Stability against breakup of charges (−1, −2, −2, +2, +3) of masses (10, 5, 5, 2, 1)

Five point charges move in continuous three-dimensional space, with H = Σ pᵢ²/2mᵢ + Σᵢ<ⱼ qᵢqⱼ/rᵢⱼ and ħ = 1. Particles 1 to 5 have charges −1, −2, −2, +2, +3 and masses 10, 5, 5, 2, 1. E is the bottom of the spectrum, at zero total momentum, with identical particles symmetric in space. Labels such as 14 name groups of particles. Is there a bound state, and by how much?

All bounds are rounded outwards (lower ones down, upper ones up), with T rounded up. Percentages come from the printed numbers and, except the first trial function's, are rounded down.

By the HVZ theorem the continuum starts at the lowest breakup into two fragments. A trial energy proves binding only against lower bounds on those. A fragment with no attraction counts as 0, and a pair with attraction −g/r and ν = 1/mᵢ + 1/mⱼ has −g²/(2ν). Triples are bounded below by a verified local energy (Barta) or by their pairs, and quadruples by a splitting into triples. Upper bounds come from Gaussians or from their own breakups. Rounded outwards:
14: g = 2, ν = 0.6, energy [−3.3334, −3.3333]
15: g = 3, ν = 1.1, energy [−4.0910, −4.0909]
24, 34: g = 4, ν = 0.7, energy [−11.4286, −11.4285]
25, 35: g = 6, ν = 1.2, energy −15
124, 134: [−11.4509, −11.4285], not shown to be below its pair 24
125, 135: [−16.4896, −16.4499], at least 9.6% below its pair 25
145: [−4.1006, −4.0909], not shown to be below its pair 15
234: [−12.2184, −12.1474], at least 6.2% below its pair 24
235: [−20.8386, −20.7963], at least 38% below its pair 25
245, 345: [−15.0269, −15.0000], not shown to be below its pair 25
1234: [−13.8643, −12.1474]
1235: [−21.4981, −20.7963]
1245, 1345: [−20.9664, −18.3333]
2345: [−32.9855, −27.9841]

The breakups, up to symmetry, are:
fragments | their charges | energy
2345 + 1 | +1, −1 | [−32.9855, −27.9841]
125 + 34 | 0, 0 | [−27.9182, −27.8784]
124 + 35 | −1, +1 | [−26.4509, −26.4285]
235 + 14 | −1, +1 | [−24.1720, −24.1296]
1235 + 4 | −2, +2 | [−21.4981, −20.7963]
1245 + 3 | +2, −2 | [−20.9664, −18.3333]
234 + 15 | −2, +2 | [−16.3094, −16.2383]
245 + 13 | +3, −3 | [−15.0269, −15.0000]
1234 + 5 | −3, +3 | [−13.8643, −12.1474]
145 + 23 | +4, −4 | [−4.1006, −4.0909]
123 + 45 | −5, +5 | 0
The lowest is 2345 + 1. If the lowest breakup has oppositely charged fragments, their 1/r tail binds them. So it's enough to get below the breakups whose fragments aren't oppositely charged, which lie at or above −27.9182 (125 + 34). The fragments 2345 + 1 already do, so the system is bound whatever a trial function gives.

A first trial function is exp(−Σ aᵢⱼrᵢⱼ²), with a₁₄ = 0.73, a₁₅ = 0.17, a₂₄ = a₃₄ = 3.7, a₂₅ = a₃₅ = 3.1 and the rest zero. Its kinetic energy is (3/2)Σaν ≈ (3/2)(0.73 × 0.6 + 0.17 × 1.1 + 2 × 3.7 × 0.7 + 2 × 3.1 × 1.2) ≈ 19.87. Each ⟨1/r⟩ is √(8/(πΩ)), where Ω is the pair's resistance in a network of conductances aᵢⱼ: Ω₁₂ = Ω₁₃ = 1.278, Ω₁₄ = 1.121, Ω₁₅ = 1.298, Ω₂₃ = 0.2941, Ω₂₄ = Ω₃₄ = 0.2062, Ω₂₅ = Ω₃₅ = 0.2314, Ω₄₅ = 0.2848. The potential energy is 4 × 1.412 − 2 × 1.507 − 3 × 1.401 + 4 × 2.943 − 8 × 3.514 − 12 × 3.317 + 6 × 2.990 ≈ −39.77. The total, about −19.90, is 40% short of −32.9855.

Sums of such Gaussians, symmetrized and with every aᵢⱼ locally optimized as a random search adds terms, under a growing cap on their widths, give in ball arithmetic the upper bounds U. Margins are relative, and rounded down.
Gaussians | U | margin below −32.9855 | below −27.9841 (no proof) | seconds
1 | −23.80 | −27.9% | −15.0% | 0.03
4 | −27.74 | −16.0% | −0.873% | 0.1
12 | −29.15 | −11.7% | 4.16% | 0.5
35 | −29.6309 | −10.2% | 5.88% | 1.9
100 | −29.7600 | −9.78% | 6.34% | 6.0
300 | −29.7829 | −9.71% | 6.42% | 34

The system is bound, as argued above. But U doesn't get below −32.9855, so no least binding energy is proved. A separate splitting of H into triples gives E ≥ −39.434, so the binding energy is at most 11.5.

In the last trial state (⟨1/r⟩ is rounded so as to raise the energy, and ⟨r⟩ is uncertified):
pairs | qᵢqⱼ | ⟨1/r⟩ | ⟨r⟩ | ⟨r⟩ of the pair alone
12, 13 | +2 | 2.3506 | 0.533 | –
14 | −2 | 2.6469 | 0.526 | 0.450
15 | −3 | 2.6039 | 0.531 | 0.550
23 | +4 | 2.9267 | 0.427 | –
24, 34 | −4 | 4.1955 | 0.369 | 0.263
25, 35 | −6 | 4.1148 | 0.370 | 0.300
45 | +6 | 2.5625 | 0.499 | –
Its potential energy is thus V ≤ −59.562, and its kinetic energy is found to be T ≤ 5.3659/m₁ + 17.033/m₂ + 17.033/m₃ + 15.760/m₄ + 14.554/m₅. For other masses the same state, best dilated, gives E ≤ −V²/(4T). That proves binding if it's below each breakup whose fragments don't have opposite charges, since a 1/r tail binds any that do. For a fragment of three or more, lighter particles keep the lower bound, and ones f times as heavy at worst multiply it by f. For example:
change | T | E ≤ | those breakups ≥ | verdict
m₁ × 0.8 | 29.918 | −29.644 | −27.919 (125 + 34) | bound
m₁ × 1.25 | 29.677 | −29.885 | −32.041 (125 + 34) | undecided
m₂ × 0.8 | 30.636 | −28.949 | −27.919 (125 + 34) | bound
m₂ × 1.25 | 29.103 | −30.474 | −32.041 (125 + 34) | undecided
m₄ × 0.8 | 31.754 | −27.930 | −26.187 (125 + 34) | bound
m₄ × 1.25 | 28.208 | −31.441 | −29.823 (125 + 34) | bound
m₅ × 0.8 | 33.423 | −26.535 | −27.919 (125 + 34) | undecided
m₅ × 1.25 | 26.873 | −33.003 | −32.041 (125 + 34) | bound
m₂ and m₃ × 0.8 | 31.488 | −28.166 | −27.157 (125 + 34) | bound
m₂ and m₃ × 1.25 | 28.422 | −31.204 | −32.734 (125 + 34) | undecided